Ranking 4 shapes of H₆⁵⁺

Shape I: Sites 1–6 are fixed at (0,0,1), (1,0,0), (1,1,1), (1,2,0), (2,0,1) and (3,1,1), in units of 1.6/√2.
Shape II: Sites 1–6 are fixed at (0,0,0), (0,0,2), (0,1,1), (1,0,1), (1,1,0) and (1,1,2), in units of 1.6/√2.
Shape III: Sites 1–6 are fixed at (0,1,0), (0,1,2), (1,0,0), (1,1,1), (2,0,1) and (2,2,1), in units of 1.6/√2.
Shape IV: Sites 1–6 are fixed at (0,1,0), (1,0,0), (1,1,1), (2,1,0), (2,2,1) and (3,1,1), in units of 1.6/√2.
Each site holds a proton. An electron in ℝ³ has H = −½Δ − Σ Zᵢ/rᵢ in atomic units, Zᵢ being the 6 charges and rᵢ its distances to them. How do I, II, III and IV rank by the ground energy E, and by E + U with the nuclear repulsion U?

Bounds are rounded outwards (lower ones down, upper ones up). Differences and the percentage come from the printed bounds.

First, each one's point group, its repulsion, and the upper bound from an atomic orbital exp(−Zᵢrᵢ) on the best site:
I (C₁): U = 7/1.6 + 3/√5.12 + 4/√7.68 + 1/√12.8 is in [7.423709, 7.423710]. Site 3 feels the potential 4/1.6 + 1/2.26 ≈ 2.94, and gives E ≤ −3.16.
II (D₂h): U = 11/1.6 + 2/√5.12 + 2/√7.68 is in [8.480571, 8.480572]. Site 3 feels the potential 5/1.6 ≈ 3.13, and gives E ≤ −3.29.
III (C₂): U = 7/1.6 + 2/√5.12 + 6/√7.68 is in [7.423946, 7.423947]. Site 4 feels the potential 5/1.6 ≈ 3.13, and gives E ≤ −3.29.
IV (Ci): U = 9/1.6 + 2/√5.12 + 3/√7.68 + 1/√12.8 is in [7.870923, 7.870924]. Site 3 is as in I.

By Lieb's monotonicity theorem, E can't fall if none of the 15 distances shrinks.
E(II) ≤ E(I): sending II's sites 1–6 to I's 1, 5, 2, 3, 4, 6 stretches R₁₅ from 1.6 to 2.77, R₁₆ from 2.77 to 3.58, R₃₅ from 1.6 to 2.26, R₃₆ from 1.6 to 2.77, R₄₆ from 1.6 to 2.26 and R₅₆ from 2.26 to 2.77.
E(II) ≤ E(III): going from one to the other stretches R₁₅ from 1.6 to 2.77, R₂₃ from 1.6 to 2.77, R₂₆ from 1.6 to 2.77 and R₃₆ from 1.6 to 2.77.
E(II) ≤ E(IV): sending II's sites 1–6 to IV's 1, 5, 3, 4, 2, 6 stretches R₁₂ from 2.26 to 2.77, R₁₄ from 1.6 to 2.26, R₁₆ from 2.77 to 3.58, R₃₆ from 1.6 to 2.26 and R₅₆ from 2.26 to 2.77.

Write E = −k²/2. Relative to −½Δ + k²/2, each k/rᵢ has the eigenvalue 1/n on the nth shell of Sturmians (hydrogen orbitals with exponent k) about its site. Raising these to 1/(N+1) past shell N can only strengthen the attraction, and dropping them only weaken it, so finite matrices enclose E (Birman–Schwinger). The table has these enclosures, and how many of the 6 pairs they order.
N | I | II | III | IV | by E | by E+U | time
2 | [−4.10, −2.41] | [−4.28, −2.78] | [−4.09, −2.39] | [−4.16, −2.54] | 0 | 0 | 0.1 s
4 | [−3.62, −3.43] | [−3.958, −3.869] | [−3.62, −3.47] | [−3.73, −3.56] | 3 | 5 | 0.1 s
6 | [−3.586, −3.556] | [−3.941, −3.919] | [−3.596, −3.569] | [−3.700, −3.673] | 5 | 5 | 0.5 s
8 | [−3.580, −3.566] | [−3.936, −3.925] | [−3.590, −3.577] | [−3.695, −3.682] | 5 | 5 | 2.2 s

N = 8 leaves open I/III in E, and I/III in E + U. The ground state is invariant under its point group, and the same shells give a floor ρ under the second invariant level. So an invariant Gaussian trial function with variance σ² has Temple's E ≥ ⟨H⟩ − σ²/(ρ − ⟨H⟩).
I: 678 functions (43 s) give E ≤ ⟨H⟩ ≤ −3.5747968 and σ² ≤ 4.16×10⁻⁵; with ρ = −2.76, E(I) ≥ −3.5747968 − 4.16×10⁻⁵/0.8147968 ≥ −3.574848.
III: 364 functions (26 s) give E ≤ ⟨H⟩ ≤ −3.5853911 and σ² ≤ 4.49×10⁻⁵; with ρ = −2.72, E(III) ≥ −3.5853911 − 4.49×10⁻⁵/0.8653911 ≥ −3.585443.

With the best bounds above, the differences in E are IV − II in [0.230, 0.254], III − IV in [0.096, 0.110] and I − III in [0.01054, 0.01065]. So II < IV < III < I. The widest enclosure is 3.7% of the least difference between II and I, 0.350152. The single orbitals wrongly put III below IV. The differences in E + U are I − III in [0.01030, 0.01042], IV − I in [0.327, 0.341] and II − IV in [0.355, 0.380]. So III < I < IV < II.